Keeping one direction of a positive remainder for a quartic-plus-sextic potential in four dimensions

(a) A particle in four dimensions has H = −∇² + V with V = 2r⁶ − 2r⁴ (ħ²/2m = 1). E₀ is its lowest energy. Compare V with a solvable potential, then improve that bound by the Cauchy–Schwarz inequality.
(b) E₀ is its lowest energy with angular momentum ℓ = 2. The rest is as in (a).
(c) E₀ is its lowest energy with angular momentum ℓ = 3. The rest is as in (a).

Bounds are rounded outwards (lower ones down, upper ones up). Percentages come from the rounded numbers as printed.

(a) The ground state has no node, so work among radial states. Here ∇²ψ = ψ″ + 3ψ′/r, with weight r³.

With the harmonic potential V₀ = 9r², H₀ has levels eₙ = 3(4n + 4). It has φ = e^(−3r²/2) at energy e₀ = 12 and a gap Δ = 12 above it. The remainder P = V − V₀ + 57/5 is nonnegative,
  V − V₀ + 57/5 = 2r⁶ − 2r⁴ − 9r² + 57/5 = 2r²(r² − 3/2)² + 4(r² − 27/16)² + 3/320 ≥ 0
and dropping it gives E₀ ≥ 12 − 57/5 = 3/5.

Keep instead P ≥ |Pφ⟩⟨Pφ|/⟨P⟩ and H₀ ≥ e₀ + Δ(1 − |φ⟩⟨φ|). Their sum exceeds e₀ by at least the lower eigenvalue δ of a 2 × 2 matrix on the span of φ and Pφ, with trace Δ + ⟨P²⟩/⟨P⟩ and determinant Δ⟨P⟩. Averaging over the normalized φ², ⟨rⁿ⁺²⟩/⟨rⁿ⟩ = (n + 4)/6, so ⟨r²⟩ = 2/3, ⟨r⁴⟩ = 2/3, ⟨r⁶⟩ = 8/9, ⟨r⁸⟩ = 40/27, ⟨r¹⁰⟩ = 80/27 and ⟨r¹²⟩ = 560/81. Then
  ⟨P⟩ = ⟨2r⁶ − 2r⁴ − 9r² + 57/5⟩ = 16/9 − 4/3 − 6 + 57/5 = 263/45
  ⟨P²⟩ = ⟨4r¹² − 8r¹⁰ − 32r⁸ + 408r⁶/5 + 177r⁴/5 − 1026r²/5 + 3249/25⟩ = 2240/81 − 640/27 − 1280/27 + 1088/15 + 118/5 − 684/5 + 3249/25 = 92819/2025
  trace = 12 + (92819/2025)/(263/45) = 234839/11835 and determinant = 1052/15
so E₀ ≥ 3/5 + δ = 3/5 + 234839/23670 − √((234839/23670)² − 1052/15) > 5.20. From above, φ itself gives E₀ ≤ 3/5 + 263/45 = 58/9 < 6.45.

Take ψ = (1 + 3r²)φ with φ = e^(−2r²), so that ψ′/φ = 2r − 12r³. Averaging over the normalized φ², ⟨rⁿ⁺²⟩/⟨rⁿ⟩ = (n + 4)/8, so ⟨r²⟩ = 1/2, ⟨r⁴⟩ = 3/8, ⟨r⁶⟩ = 3/8, ⟨r⁸⟩ = 15/32 and ⟨r¹⁰⟩ = 45/64. Then
  norm = ⟨9r⁴ + 6r² + 1⟩ = 27/8 + 3 + 1 = 59/8
  kinetic = ⟨144r⁶ − 48r⁴ + 4r²⟩ = 54 − 18 + 2 = 38
  potential = ⟨18r¹⁰ − 6r⁸ − 10r⁶ − 2r⁴⟩ = 405/32 − 45/16 − 15/4 − 3/4 = 171/32
and E₀ ≤ (38 + 171/32)/(59/8) = 1387/236 < 5.88.

So 5.20 ≤ E₀ ≤ 5.88, a gap of 11% of the zero-point energy (6.04). Numerically (uncertified) E₀ ≈ 5.742. On the same scale the lower bounds 0.60 and 5.20 miss it by 85% and 9.0%, and the upper bounds 6.45 and 5.88 by 12% and 2.3%. The projection recovers 89% of what dropping P lost.

(b) Writing ψ = r²Yf(r), with Y a spherical harmonic, makes f a radial function in 8 dimensions, with ∇²f = f″ + 7f′/r and weight r⁷.

With the harmonic potential V₀ = 16r², H₀ has levels eₙ = 4(4n + 8). It has φ = e^(−2r²) at energy e₀ = 32 and a gap Δ = 16 above it. The remainder P = V − V₀ + 24 is nonnegative,
  V − V₀ + 24 = 2r⁶ − 2r⁴ − 16r² + 24 = (r² − 2)²(2r² + 6) ≥ 0
and dropping it gives E₀ ≥ 32 − 24 = 8.

Averaging over the normalized φ², ⟨rⁿ⁺²⟩/⟨rⁿ⟩ = (n + 8)/8, so ⟨r²⟩ = 1, ⟨r⁴⟩ = 5/4, ⟨r⁶⟩ = 15/8, ⟨r⁸⟩ = 105/32, ⟨r¹⁰⟩ = 105/16 and ⟨r¹²⟩ = 945/64. Then
  ⟨P⟩ = ⟨2r⁶ − 2r⁴ − 16r² + 24⟩ = 15/4 − 5/2 − 16 + 24 = 37/4
  ⟨P²⟩ = ⟨4r¹² − 8r¹⁰ − 60r⁸ + 160r⁶ + 160r⁴ − 768r² + 576⟩ = 945/16 − 105/2 − 1575/8 + 300 + 200 − 768 + 576 = 1883/16
  trace = 16 + (1883/16)/(37/4) = 4251/148 and determinant = 148
so E₀ ≥ 8 + δ = 8 + 4251/296 − √((4251/296)² − 148) > 14.72. From above, φ itself gives E₀ ≤ 8 + 37/4 = 69/4 = 17.25.

Take f = (1 + 3r²)φ with φ = e^(−2r²), so that f′/φ = 2r − 12r³. With the same moments,
  norm = ⟨9r⁴ + 6r² + 1⟩ = 45/4 + 6 + 1 = 73/4
  kinetic = ⟨144r⁶ − 48r⁴ + 4r²⟩ = 270 − 60 + 4 = 214
  potential = ⟨18r¹⁰ − 6r⁸ − 10r⁶ − 2r⁴⟩ = 945/8 − 315/16 − 75/4 − 5/2 = 1235/16
and E₀ ≤ (214 + 1235/16)/(73/4) = 4659/292 < 15.96.

So 14.72 ≤ E₀ ≤ 15.96, a gap of 7.8% of the height above the bottom of the well (15.9). Numerically (uncertified) E₀ ≈ 15.596. On the same scale the lower bounds 8.00 and 14.72 miss it by 48% and 5.5%, and the upper bounds 17.25 and 15.96 by 10% and 2.3%. The projection recovers 88% of what dropping P lost.

(c) Writing ψ = r³Yf(r), with Y a spherical harmonic, makes f a radial function in 10 dimensions, with ∇²f = f″ + 9f′/r and weight r⁹.

With the harmonic potential V₀ = 16r², H₀ has levels eₙ = 4(4n + 10). It has φ = e^(−2r²) at energy e₀ = 40 and a gap Δ = 16 above it. The remainder P = V − V₀ + 24 is nonnegative,
  V − V₀ + 24 = 2r⁶ − 2r⁴ − 16r² + 24 = (r² − 2)²(2r² + 6) ≥ 0
and dropping it gives E₀ ≥ 40 − 24 = 16.

Averaging over the normalized φ², ⟨rⁿ⁺²⟩/⟨rⁿ⟩ = (n + 10)/8, so ⟨r²⟩ = 5/4, ⟨r⁴⟩ = 15/8, ⟨r⁶⟩ = 105/32, ⟨r⁸⟩ = 105/16, ⟨r¹⁰⟩ = 945/64 and ⟨r¹²⟩ = 4725/128. Then
  ⟨P⟩ = ⟨2r⁶ − 2r⁴ − 16r² + 24⟩ = 105/16 − 15/4 − 20 + 24 = 109/16
  ⟨P²⟩ = ⟨4r¹² − 8r¹⁰ − 60r⁸ + 160r⁶ + 160r⁴ − 768r² + 576⟩ = 4725/32 − 945/8 − 1575/4 + 525 + 300 − 960 + 576 = 2457/32
  trace = 16 + (2457/32)/(109/16) = 5945/218 and determinant = 109
so E₀ ≥ 16 + δ = 16 + 5945/436 − √((5945/436)² − 109) > 20.86. From above, φ itself gives E₀ ≤ 16 + 109/16 = 365/16 < 22.82.

Take f = φ = r² e^(−5r²/2), so that f′/φ = 2/r − 5r. Averaging over the normalized φ², ⟨rⁿ⁺²⟩/⟨rⁿ⟩ = (n + 14)/10, so ⟨1/r²⟩ = 5/6, ⟨r²⟩ = 7/5, ⟨r⁴⟩ = 56/25 and ⟨r⁶⟩ = 504/125. Then
  kinetic = ⟨25r² − 20 + 4/r²⟩ = 35 − 20 + 10/3 = 55/3
  potential = ⟨2r⁶ − 2r⁴⟩ = 1008/125 − 112/25 = 448/125
and E₀ ≤ 55/3 + 448/125 = 8219/375 < 21.92.

So 20.86 ≤ E₀ ≤ 21.92, a gap of 4.8% of the height above the bottom of the well (22.0). Numerically (uncertified) E₀ ≈ 21.689. On the same scale the lower bounds 16.00 and 20.86 miss it by 26% and 3.8%, and the upper bounds 22.82 and 21.92 by 5.1% and 1.1%. The projection recovers 85% of what dropping P lost.